CN¹²⁺ at a bond length of 0.4: from a local energy fitted at a few configurations to a proof

An electron moves around two fixed nuclei on the z axis: A, of charge 7, at z = −0.2, and B, of charge 6, at z = 0.2. Its distances are a from A and b from B. E is the ground-state energy. In atomic units, without the constant Coulomb energy between A and B,
  H = −∇²/2 + V, with V = −7/a − 6/b.
A large variational calculation gives E ≈ −41.7327 (computed), and the continuum starts at 0. The task is to prove a lower bound without a basis set.

The configurations are |a − b| ≤ 0.4 ≤ a + b. Let c = (a² + b² − 0.16)/(2ab), the cosine of the angle between the directions to A and B. The lowest state is unique and has no nodes, so it is a function of a and b. With Δ = ∇²,
  |∇a|² = 1, |∇b|² = 1, ∇a·∇b = c, Δa = 2/a, Δb = 2/b.

The local energy of φ = exp(−S) is
  W = Hφ/φ = V + ΔS/2 − |∇S|²/2.
For any state ψ of this form, integration by parts gives ⟨ψ|H − W|ψ⟩ = ∫|∇ψ − ψ∇φ/φ|²/2 ≥ 0, so E ≥ inf W (Barta's inequality). Here S must be finite inside the region. It may have cusps, but no kink across a surface, which would add a delta function to W. It is easy to choose the coefficients that maximize the lowest W on a sample of configurations, but that proves nothing, since the optimum tends to push W down wherever it is not sampled. So minimize W numerically to find a counterexample, a simple configuration where W is lower, add it to the sample, and optimize again. The coefficients are rounded one at a time, optimizing the rest again. Rounding can lower W a little. The final bound is a round number just below inf W, and its gap to E comes from the printed numbers. Where W can diverge, the constraint is that its leading coefficient is not negative. Limits are for ε → 0⁺.

Take S = αa + βb + γ(a − b)² + δ ln(0.7 + a − b) + η ln(0.2 + a + b), for which
  ∂S/∂a = α + 2γ(a − b) + η/(0.2 + a + b) + δ/(0.7 + a − b),
  ∂S/∂b = β − 2γ(a − b) + η/(0.2 + a + b) − δ/(0.7 + a − b),
  ΔS = 2α/a + 4γ(a − b)/a + 2β/b − 4γ(a − b)/b + 4γ − 4γc + 2η/(a(0.2 + a + b)) + 2η/(b(0.2 + a + b)) − 2η/(0.2 + a + b)² − 2ηc/(0.2 + a + b)² + 2δ/(a(0.7 + a − b)) − 2δ/(b(0.7 + a − b)) − 2δ/(0.7 + a − b)² + 2δc/(0.7 + a − b)².
The last three terms of S were picked by scanning about 35 simple ones, with constants sized from the variational wave function. That scan already optimized S over all configurations, and proved E ≥ −42.44 with
  S = 6.35a + 2.68b − 4.3(a − b)² − 0.7 ln(0.7 + a − b) − 0.27 ln(0.2 + a + b).
Here the coefficients are found again from a sample, and the known optimum's gap to E sets how finely to round, and when to stop.

Begin with a sample of typical configurations, drawn at random from the variational wave function and moved to the nearest points of a coarse grid:
  a = 0.17, b = 0.27 (on the side of A): W ≈ −63.399 + 5.8824α + 3.7037β + 2.8322γ − 0.90777δ + 14.085η − (0.70711α − 0.4483β − 0.23108γ + 1.9257δ + 0.40439η)² − (0.54684β + 0.10937γ − 0.91139δ + 0.85443η)²
  a = 0.35, b = 0.45 (on the side of A): W ≈ −33.333 + 2.8571α + 2.2222β + 0.8254γ − 0.26455δ + 3.5556η − (0.70711α + 0.37039β − 0.067344γ + 0.5612δ + 1.0775η)² − (0.60234β + 0.12047γ − 1.0039δ + 0.60234η)²
  a = 0.2, b = 0.4 (on the side of A): W ≈ −50 + 5α + 2.5β + 0.5γ + 2δ + 7.4219η − (0.70711α + 0.17678β − 0.21213γ + 1.0607δ + 1.1049η)² − (0.68465β + 0.27386γ − 1.3693δ + 0.85582η)²
  a = 0.1, b = 0.4 (on the side of A): W ≈ −85 + 10α + 2.5β − 2.75γ + 13.281δ + 15.561η − (0.70711α + 0.088388β − 0.37123γ + 1.5468δ + 1.1364η)² − (0.70156β + 0.42094γ − 1.7539δ + 1.0022η)²
  a = 0.075, b = 0.425 (on the side of A): W ≈ −107.45 + 13.333α + 2.3529β − 6.5098γ + 26.571δ + 19.528η − (0.70711α + 0.29116β − 0.29116γ + 1.1884δ + 1.4261η)² − (0.64438β + 0.45107γ − 1.8411δ + 0.92054η)²
  a = 0.35, b = 0.25 (on the side of B): W ≈ −44 + 2.857α + 4β + 1.486γ − 2.768δ + 6.786η − (0.7071α + 0.101β + 0.1212γ + 0.7576δ + 1.01η)² − (0.6999β − 0.14γ − 0.8748δ + 0.8748η)²

Round 1. The best coefficients for the sample are about η = −5.4, δ = 3.37, γ = 7.48, β = 11.79 and α = 9.205, and the lowest W in it is then −38.17. That is above the computed E, so W must be lower somewhere else.
A counterexample is a = 0.4 + ε, b = ε (at B), where
  εW → β − 4γ/5 − 10δ/11 + 5η/3 − 6.
With these coefficients that is −12, so W → −∞. Add it to the sample.

Round 2. The best coefficients for the sample are about η = −0.68, δ = −2, γ = −5.5, β = 0.92 and α = 8.97, and the lowest W in it is then −41.34. That is above the computed E, so W must be lower somewhere else.
A counterexample is a = ε, b = 0.4 + ε (at A), where
  εW → α − 4γ/5 + 10δ/3 + 5η/3 − 7.
With these coefficients that is −1.4, so W → −∞. Add it to the sample.

Round 3. The best coefficients for the sample are about η = −0.53, δ = −0.52, γ = −4.02, β = 3.2 and α = 6.402, and the lowest W in it is then −41.92.
A counterexample is a = 0.395, b = 0.005 (between A and B, on the side of B), where
  W ≈ −1217.72 + 2.53165α + 200β − 150.025γ − 182.847δ + 337.553η − (0.707107α − 0.707107β + 1.10309γ + 1.29744δ)².
With these coefficients that is −50.33. Add it to the sample.

Round 4. The best coefficients for the sample are about η = −0.53, δ = −0.53, γ = −4.06, β = 3.205 and α = 6.402, and the lowest W in it is then −41.95.
A counterexample is a = 0.38, b = 0.02 (between A and B, on the side of B), where
  W ≈ −318.42 + 2.6316α + 50β − 30.105γ − 46.467δ + 87.719η − (0.70711α − 0.70711β + 1.0182γ + 1.3342δ)².
With these coefficients that is −47.62. Add it to the sample.

Round 5. The best coefficients for the sample are about η = −0.53, δ = −0.55, γ = −4.18, β = 3.25 and α = 6.373, and the lowest W in it is then −42.07.
A counterexample is a = 1/ε + 0.4, b = 1/ε (far away, on the axis, on the side of B), where
  W → −α²/2 − αβ − β²/2.
With these coefficients that is −46.30. Add it to the sample.

Round 6. The best coefficients for the sample are about η = −0.38, δ = −0.62, γ = −4.25, β = 2.88 and α = 6.3, and the lowest W in it is then −42.18.
A counterexample is a = 0.1, b = 0.3 (between A and B, on the side of A), where
  W ≈ −90 + 10α + 3.333β + 1.333γ + 5.333δ + 22.22η − (0.7071α − 0.7071β − 0.5657γ + 2.828δ)².
With these coefficients that is −44.24. Add it to the sample.

Round 7. The best coefficients for the sample are about η = −0.32, δ = −0.69, γ = −4.2, β = 2.71 and α = 6.474, and the lowest W in it is then −42.25.
A counterexample is a = 0.35, b = 0.05 (between A and B, on the side of B), where
  W ≈ −140 + 2.857α + 20β − 6.286γ − 19.14δ + 38.1η − (0.7071α − 0.7071β + 0.8485γ + 1.414δ)².
With these coefficients that is −43.41. Add it to the sample.

Round 8. The best coefficients for the sample are about η = −0.31, δ = −0.5, γ = −3.85, β = 3.084 and α = 6.11, and the lowest W in it is then −42.28.
A counterexample is a = 0.2, b = 0.6 (on the axis, on the side of A), where
  W = −α²/2 − αβ − 2αη − β²/2 − 2βη − 2η² + 5α + 5β/3 − 8γ/3 + 100δ/9 + 14η/3 − 45.
With these coefficients that is −42.80. Add it to the sample.

Round 9. The best coefficients for the sample are about η = −0.27, δ = −0.56, γ = −4.02, β = 2.916 and α = 6.104, and the lowest W in it is then −42.34.
A counterexample is a = 0.07, b = 0.33 (between A and B, on the side of A), where
  W ≈ −118.18 + 14.286α + 3.0303β − 1.8528γ + 15.25δ + 28.86η − (0.70711α − 0.70711β − 0.73539γ + 3.2141δ)².
With these coefficients that is −42.66. Add it to the sample.

Round 10. The best coefficients for the sample are about η = −0.24, δ = −0.57, γ = −4.01, β = 2.85 and α = 6.092, and the lowest W in it is then −42.35.
A counterexample is a = 0.03, b = 0.43 (on the axis, on the side of A), where
  W ≈ −247.287 + 33.3333α + 2.32558β − 24.8062γ + 103.359δ + 49.4373η − (0.707107α + 0.707107β + 2.14275η)².
With these coefficients that is −42.64. Add it to the sample.

Round 11. The best coefficients for the sample are about η = −0.24, δ = −0.55, γ = −3.97, β = 2.88 and α = 6.07, and the lowest W in it is then −42.36.
A counterexample is a = 0.42, b = 0.1 (on the side of B), where
  W ≈ −76.67 + 2.381α + 10β − 3.505γ − 8.129δ + 14.66η − (0.7071α + 0.2222β + 0.3103γ + 0.4754δ + 1.291η)² − (0.6713β − 0.4296γ − 0.6581δ + 0.9323η)².
With these coefficients that is −42.60. Add it to the sample.

Round 12. The best coefficients for the sample are about η = −0.263, δ = −0.63, γ = −4.15, β = 2.784 and α = 6.22, and the lowest W in it is then −42.36.
A counterexample is a = 0.1, b = 0.5 (on the axis, on the side of A), where
  W ≈ −82 + 10α + 2β − 6.4γ + 26.67δ + 11.88η − (0.7071α + 0.7071β + 1.768η)².
With these coefficients that is −42.43. Add it to the sample.

Round 13. The best coefficients for the sample are about η = −0.27, δ = −0.63, γ = −4.16, β = 2.79 and α = 6.24, and the lowest W in it is then −42.38.
No configuration is much lower now. With S = 6.24a + 2.79b − 4.16(a − b)² − 0.63 ln(0.7 + a − b) − 0.27 ln(0.2 + a + b), the inequality W ≥ −42.47, with its denominators cleared, was verified rigorously for all configurations by Bernstein subdivision. That proves E ≥ −42.47, which leaves a gap of 0.74 to the computed E. This bound is worse than the −42.44 that the scan had already proved. Without rounding, the lowest W in the sample could reach −42.37 (computed). So no coefficients can give more than about that, and the rest of the gap needs more terms.